One electron on the bare nuclei of C₂H₄FP (SMILES C=C(F)P)

The 8 nuclei of C₂H₄FP are fixed by this idealized Z-matrix, in bohr and degrees:
C1
C2 C1 2.5
F3 C2 2.55 C1 119
P4 C2 3.45 C1 122 F3 180
H5 C1 2.05 C2 120 F3 0
H6 C1 2.05 C2 123 F3 180
H7 P4 2.65 C2 98 C1 65
H8 P4 2.65 C2 98 C1 160
One nonrelativistic electron in ℝ³ has H = −½Δ − Σ Zᵢ/rᵢ in atomic units. We enclose the deepest levels of this ion, C₂H₄FP³⁹⁺.

Bounds are rounded outwards (lower ones down, upper ones up). Percentages come from the printed numbers.

Near a nucleus Z, the other 7 attract by Φ + U₁ + U₂ + …, where the multipole Uₗ has the angular mean square (Mₗrˡ)²/(2l+1), so M₁ is the field. Its 1s level should be near e = −Z²/2 − Φ. Distances are shown rounded, but all sums use them unrounded.
F3: Φ = 6/4.35 + 6/2.55 + 15/5.19 + 1/4.78 + 1/6.26 + 1/6.51 + 1/5.14 ≈ 7.339, so e ≈ −47.839. The fields, 0.92 from C2, 0.56 from P4, 0.32 from C1, 0.044 from H5 and 3 more, combine to M₁ = 1.74; M₂ = 0.468 and M₃ = 0.150.
P4: Φ = 6/5.22 + 6/3.45 + 9/5.19 + 1/7.12 + 1/5.58 + 2×1/2.65 ≈ 5.696, so e ≈ −118.196. The fields, 0.50 from C2, 0.33 from F3, 0.22 from C1, 0.14 from H7 and 3 more, combine to M₁ = 1.03; M₂ = 0.180 and M₃ = 0.068.

Cutting space into disjoint balls and their exterior, with Neumann conditions, lowers every level. For a nucleus alone in a ball of radius d, the slopes of hydrogen's regular s and p solutions at Zd give floors, in units of Z²: P (d = 1) has its first two levels above −0.501×225 and −0.126×225; F (d = 1.2) has its first two levels above −0.501×81 and −0.136×81; C (d = 0.7) has no level under −0.522×36; H (d = 0.6) has no level under −2.557. In P4's ball the others attract by at most Σ Z/(distance − 1) ≈ 6/4.22 + 6/2.45 + 9/4.19 + 1/6.12 + 1/4.58 + 2×1/1.65, which rounds up to 7.7. The exterior's potential is harmonic, so it is lowest on some ball's surface. For each ball, here are that attraction, the floors under its first two levels, and the floor under the potential on its surface.
ball | others | first | second | surface
C1 | 11.0 | −29.8 | – | −19.6
C2 | 14.8 | −33.6 | – | −23.4
F3 | 11.1 | −51.7 | −22.2 | −18.6
P4 | 7.7 | −120.5 | −36.1 | −22.7
H8 (the worst H) | 12.4 | −15.0 | – | −14.1
So at most 2 levels lie under ρ = −36.1, set by P4's second level, and the ground energy is at least −120.5, against −800 for the united atom. The balls tried give no ρ a full hartree above the 1s levels of C, so those aren't enclosed.

With that count, Temple's lower bound lies about σ²/(−36.1 − e) under the energy of a trial function with variance σ². A plain 1s has σ² ≈ M₁²/Z² + 9M₂²/2Z⁴ + 45M₃²/Z⁶. The factor 1 + Σ Uₗ(1/(lZ²) + r/((l+1)Z)), over l ≤ L, cancels those multipoles and gains about 9M₁²/4Z⁴ + 15M₂²/2Z⁶ + 525M₃²/8Z⁸.
F3: σ² ≈ 1.74²/81 + 0.468²/1458 + 0.150²/11810 ≈ 0.038, and with every remainder bounded it is at most 0.038, costing 0.038/11.7 = 0.0032. Polarizing gains 0.0010 + 3.1×10⁻⁶ + 3.4×10⁻⁸, and leaves σ² ≤ 0.00021, 1.1×10⁻⁵, 8.3×10⁻⁶ for L = 1, 2, 3.
P4: σ² ≈ 1.03²/225 + 0.180²/11250 + 0.068²/253125 ≈ 0.0047, and with every remainder bounded it is at most 0.0048, costing 0.0048/82.1 = 5.8×10⁻⁵. Polarizing gains 4.7×10⁻⁵ + 2.1×10⁻⁸ + 1.2×10⁻¹⁰, and leaves σ² ≤ 3.2×10⁻⁶, 3.6×10⁻⁸, 1.7×10⁻⁸ for L = 1, 2, 3.

Lehmann's method treats the 2 functions together: if (H−λ)(H−ρ) is negative on the span of m of them, m levels lie between λ and ρ. Terms between sites are bounded by Cauchy–Schwarz. This and Ritz's upper bounds take 0.2 s of interval arithmetic. The table has each level's enclosure without polarization, its widths before rounding as L grows, and the best enclosure.
level | near | L=0 | widths at L=1, 2, 3 | best | width/Φ
1 | P4 | [−118.196187, −118.196128] | 4×10⁻⁸, 4×10⁻¹⁰, 2×10⁻¹⁰ | [−118.196175991, −118.196175990] | 2×10⁻⁸%
2 | F3 | [−47.8424, −47.8391] | 2×10⁻⁵, 8×10⁻⁷, 6×10⁻⁷ | [−47.8402197, −47.8402189] | 1×10⁻⁵%

To more digits F3's e is in [−47.8391736, −47.8391735], so level 2 lies between 0.00104 and 0.00105 below it. The balls' −120.5 was 1.9% too low.